Order of two Bloch levels at Γ in a face-centred cubic lattice with space group Fd3̄m

A particle in the infinite continuum has H = −∇² + V, with

V = −2 C₁ + 1.5 C₂
C₁ = cos(2x + 2y) − cos(2x − 2y) + cyclic
C₂ = cos(3x + 3y + z) − cos(3x + 3y − z) + cos(3x − 3y + z) + cos(3x − 3y − z) + cyclic

Lengths are in units of a/2π and energies of (2πħ/a)²/2m, for a cube of side a. Reciprocal vectors G = (h, j, l) have integer entries that are all even or all odd, and |G|² = h² + j² + l².

At Bloch vector k = (0, 0, 0), sector A is even under (x, y, z) → (y, x, z) and (x + π/2, y + π/2, −z), and odd under (−y + π/2, −x + π/2, z). Sector B is even under (−x, y + π/2, z + π/2) and (x, z, y), and odd under (x + π/2, −y, z + π/2). Bound their lowest levels, E_A and E_B, and Δ = E_B − E_A. “+ cyclic” adds the two images, under x → y → z → x, of all the terms before it in its sum.

Bounds are rounded outwards (lower ones down, upper ones up), and each term in a sum's upper bound is rounded up. Percentages, and bounds on Δ for this V, come from the printed numbers.

Term by term V ≥ −(2×6 + 1.5×12) = −30, and subdividing the cell proves V ≥ v = −9.01.

Sector A has symmetrized waves of kinetic energy 3, 8, 8, …, of which 16 are needed.

function | kinetic energy t | mean square
f₁ = cos(x + y) sin z | 3 | 1/4
f₂ = sin(2x + 2y) | 8 | 1/2
f₃ = cos 2x sin 2z + cos 2y sin 2z | 8 | 1/2
f₄ = sin(3x + y) cos z + sin(x + 3y) cos z | 11 | 1/2
f₅ = cos(3x − y) sin z + cos(x − 3y) sin z | 11 | 1/2
f₆ = sin(2x + 2y) cos 2z | 12 | 1/4
f₇ = cos(3x + 3y) sin z | 19 | 1/4
f₈ = sin(3x + y) cos 3z + sin(x + 3y) cos 3z | 19 | 1/2
f₉ = sin 4x cos 2z + sin 4y cos 2z | 20 | 1/2
f₁₀ = cos 2x sin 4z + cos 2y sin 4z | 20 | 1/2
f₁₁ = cos(4x + 2y) sin 2z + cos(2x + 4y) sin 2z | 24 | 1/2
f₁₂ = cos(4x − 2y) sin 2z + cos(2x − 4y) sin 2z | 24 | 1/2
f₁₃ = sin(4x + 4y) | 32 | 1/2
f₁₄ = sin 4x cos 4z + sin 4y cos 4z | 32 | 1/2
f₁₅ = sin(4x + 4y) cos 2z | 36 | 1/4
f₁₆ = cos(4x + 2y) sin 4z + cos(2x + 4y) sin 4z | 36 | 1/2

C₁f₁ = (1/2) f₁ − (1/2) f₄ − (1/2) f₅ + (1/2) f₇ + (1/2) f₈
C₂f₁ = −(1/2) f₂ − (1/2) f₃ + (1/2) f₆ + (1/2) f₉ + (1/2) f₁₀ − (1/2) f₁₁ + (1/2) f₁₂ − (1/2) f₁₃ − (1/2) f₁₄ + (1/2) f₁₅ + (1/2) f₁₆
Vf₁ = −f₁ − 0.75 f₂ − 0.75 f₃ + f₄ + f₅ + 0.75 f₆ − f₇ − f₈ + 0.75 f₉ + 0.75 f₁₀ − 0.75 f₁₁ + 0.75 f₁₂ − 0.75 f₁₃ − 0.75 f₁₄ + 0.75 f₁₅ + 0.75 f₁₆

So f₁ has energy θ = 3 − 1 = 2, and squared couplings (after normalization) w₂ = 0.75²×2 = 1.125, w₃ = 0.75²×2 = 1.125, w₄ = 1²×2 = 2, w₅ = 1²×2 = 2, w₆ = 0.75² = 0.5625, w₇ = 1² = 1, w₈ = 1²×2 = 2, w₉ = 0.75²×2 = 1.125, w₁₀ = 0.75²×2 = 1.125, w₁₁ = 0.75²×2 = 1.125, w₁₂ = 0.75²×2 = 1.125, w₁₃ = 0.75²×2 = 1.125, w₁₄ = 0.75²×2 = 1.125, w₁₅ = 0.75² = 0.5625 and w₁₆ = 0.75²×2 = 1.125. Orthogonal to f₁, H ≥ t + v ≥ 8 − 9.01 = −1.01. By the Schur complement, any E below −1.01 with Σ w/(t + v − E) ≤ θ − E is a lower bound. At E = −2.03 the sum is 2.25/1.02 + 4/4.02 + 0.5625/5.02 + 3/12.02 + 2.25/13.02 + 2.25/17.02 + 2.25/25.02 + 1.6875/29.02 ≤ 2.206 + 0.996 + 0.113 + 0.250 + 0.173 + 0.133 + 0.090 + 0.059 = 4.020, and θ − E = 4.03, so E_A ≥ −2.03. Temple's inequality gives nothing from f₁, since −1.01, the bound on the sector's second level, doesn't exceed θ. V averages 1 in f₄, so f₁ + u f₄ has energy (2 + 4 u + 24 u²)/(1 + 2 u²), and u = −0.098 gives E_A ≤ 1.81.

Sector B starts at t = 3, 4, 8, …, of which twelve are needed.

function | t | mean square
g₁ = cos(x + y) cos z − sin(x − y) sin z | 3 | 1/2
g₂ = cos 2y cos 2z | 8 | 1/4
g₃ = sin(3x + y) sin z + cos(3x − y) cos z | 11 | 1/2
g₄ = cos 2x sin 2y sin 2z | 12 | 1/8
g₅ = cos(3x + 3y) cos z + sin(3x − 3y) sin z − sin(3x + y) sin 3z + cos(3x − y) cos 3z | 19 | 1
g₆ = sin(x + 3y) sin 3z + cos(x − 3y) cos 3z | 19 | 1/2
g₇ = sin 4x sin 2y + sin 4x sin 2z | 20 | 1/2
g₈ = cos 2x cos 4y + cos 2x cos 4z | 20 | 1/2
g₉ = cos 4x cos 2y cos 2z | 24 | 1/8
g₁₀ = sin 4y sin 4z | 32 | 1/4
g₁₁ = sin 4x cos 4y sin 2z + sin 4x sin 2y cos 4z | 36 | 1/4
g₁₂ = cos 2x cos 4y cos 4z | 36 | 1/8

C₁g₁ = (1/2) g₁ − g₃ + (1/2) g₅ − (1/2) g₆
C₂g₁ = g₂ − g₄ + g₇ + g₈ + 2 g₉ + g₁₀ − g₁₁ + g₁₂
Vg₁ = −g₁ + 1.5 g₂ + 2 g₃ − 1.5 g₄ − g₅ + g₆ + 1.5 g₇ + 1.5 g₈ + 3 g₉ + 1.5 g₁₀ − 1.5 g₁₁ + 1.5 g₁₂

Here θ = 3 − 1 = 2, and w₂ = 1.5²/2 = 1.125, w₃ = 2² = 4, w₄ = 1.5²/4 = 0.5625, w₅ = 1²×2 = 2, w₆ = 1² = 1, w₇ = 1.5² = 2.25, w₈ = 1.5² = 2.25, w₉ = 3²/4 = 2.25, w₁₀ = 1.5²/2 = 1.125, w₁₁ = 1.5²/2 = 1.125 and w₁₂ = 1.5²/4 = 0.5625. E must stay below 4 − 9.01 = −5.01. At E = −5.02 the sum is 1.125/4.01 + 4/7.01 + 0.5625/8.01 + 3/15.01 + 4.5/16.01 + 2.25/20.01 + 1.125/28.01 + 1.6875/32.01 ≤ 0.281 + 0.571 + 0.071 + 0.200 + 0.282 + 0.113 + 0.041 + 0.053 = 1.612, and θ − E = 7.02, so E_B ≥ −5.02. Temple fails, as −5.01 ≤ θ. V averages 1 in g₃, so g₁ + u g₃ has energy (2 + 4 u + 12 u²)/(1 + u²), and u = −0.19 gives E_B ≤ 1.62.

So far −6.83 ≤ Δ ≤ 3.65, which leaves the order open. Now let P project on a sector's n functions of least kinetic energy, listed above or not. Ritz's upper bound ignores the rest. Schur's lower bound keeps the couplings to them, but lowers V to −9.01 among them. Aronszajn's lowers W = V + 9.01 ≥ 0 to WP(PWP)⁻¹PW, and also bounds the second level, which Temple's inequality needs.

sector | n | Ritz (upper) | Schur | Aronszajn | Temple | (upper − best lower)/splitting | time
A | 1 | 2.00 | −2.03 | −1.54 | no bound | 5645% | 4 ms
A | 3 | 1.73 | −0.74 | −0.30 | −66.41 | 3237% | 5 ms
A | 7 | 1.33 | 0.52 | 0.63 | −1.45 | 1116% | 5 ms
A | 16 | 1.03 | 0.83 | 0.84 | 0.03 | 303% | 6 ms
A | 38 | 0.8969 | 0.8878 | 0.8882 | 0.8069 | 14% | 10 ms
A | 86 | 0.89026 | 0.88963 | 0.88964 | 0.88039 | 0.99% | 26 ms
A | 197 | 0.8897148 | 0.8897125 | 0.8897125 | 0.8896500 | 0.0037% | 0.1 s
A | 301 | 0.88971277 | 0.88971270 | 0.88971267 | 0.88971039 | 0.00011% | 0.2 s
B | 1 | 2.00 | −5.02 | −5.02 | no bound | 1.1×10⁴% | 4 ms
B | 3 | 1.82 | −0.64 | −0.12 | no bound | 3094% | 5 ms
B | 8 | 1.33 | 0.68 | 0.75 | −6.51 | 925% | 5 ms
B | 19 | 1.011 | 0.931 | 0.935 | −0.385 | 121% | 6 ms
B | 42 | 0.9540 | 0.9521 | 0.9522 | 0.8893 | 2.9% | 9 ms
B | 94 | 0.952433 | 0.952420 | 0.952420 | 0.951609 | 0.021% | 24 ms
B | 209 | 0.95242141 | 0.95242139 | 0.95242136 | 0.95242047 | 3.2×10⁻⁵% | 94 ms

Hence 0.06270862 ≤ Δ ≤ 0.06270871, and A is lower. Among all the levels at this k (uncertified), E_A is shared by bands 2 to 4 and E_B is shared by bands 5 to 7.

First-order perturbation theory gives Δ = 0, missing the splitting. Second order gives 2 − 2.25/5 − 4/8 − 0.5625/9 − 3/16 − 2.25/17 − 2.25/21 − 2.25/29 − 1.6875/33 ≈ 0.432 for A, which is provably too low, by about 730% of |Δ|. For B it gives 2 − 1.125/5 − 4/8 − 0.5625/9 − 3/16 − 4.5/17 − 2.25/21 − 1.125/29 − 1.6875/33 ≈ 0.563, which is provably too low, by about 621% of |Δ|.

By Hellmann–Feynman, ⟨C⟩ is a level's slope in that term's amplitude. The means in the converged states are uncertified, and the last column is proved.

term | mean in f₁ | in state A | in g₁ | in state B | Δ without the term
C₁ | 1/2 | 0.86 | 1/2 | 0.87 | [0.0865, 0.0866]
C₂ | 0 | −0.78 | 0 | −0.72 | [−0.000001, 0.000001]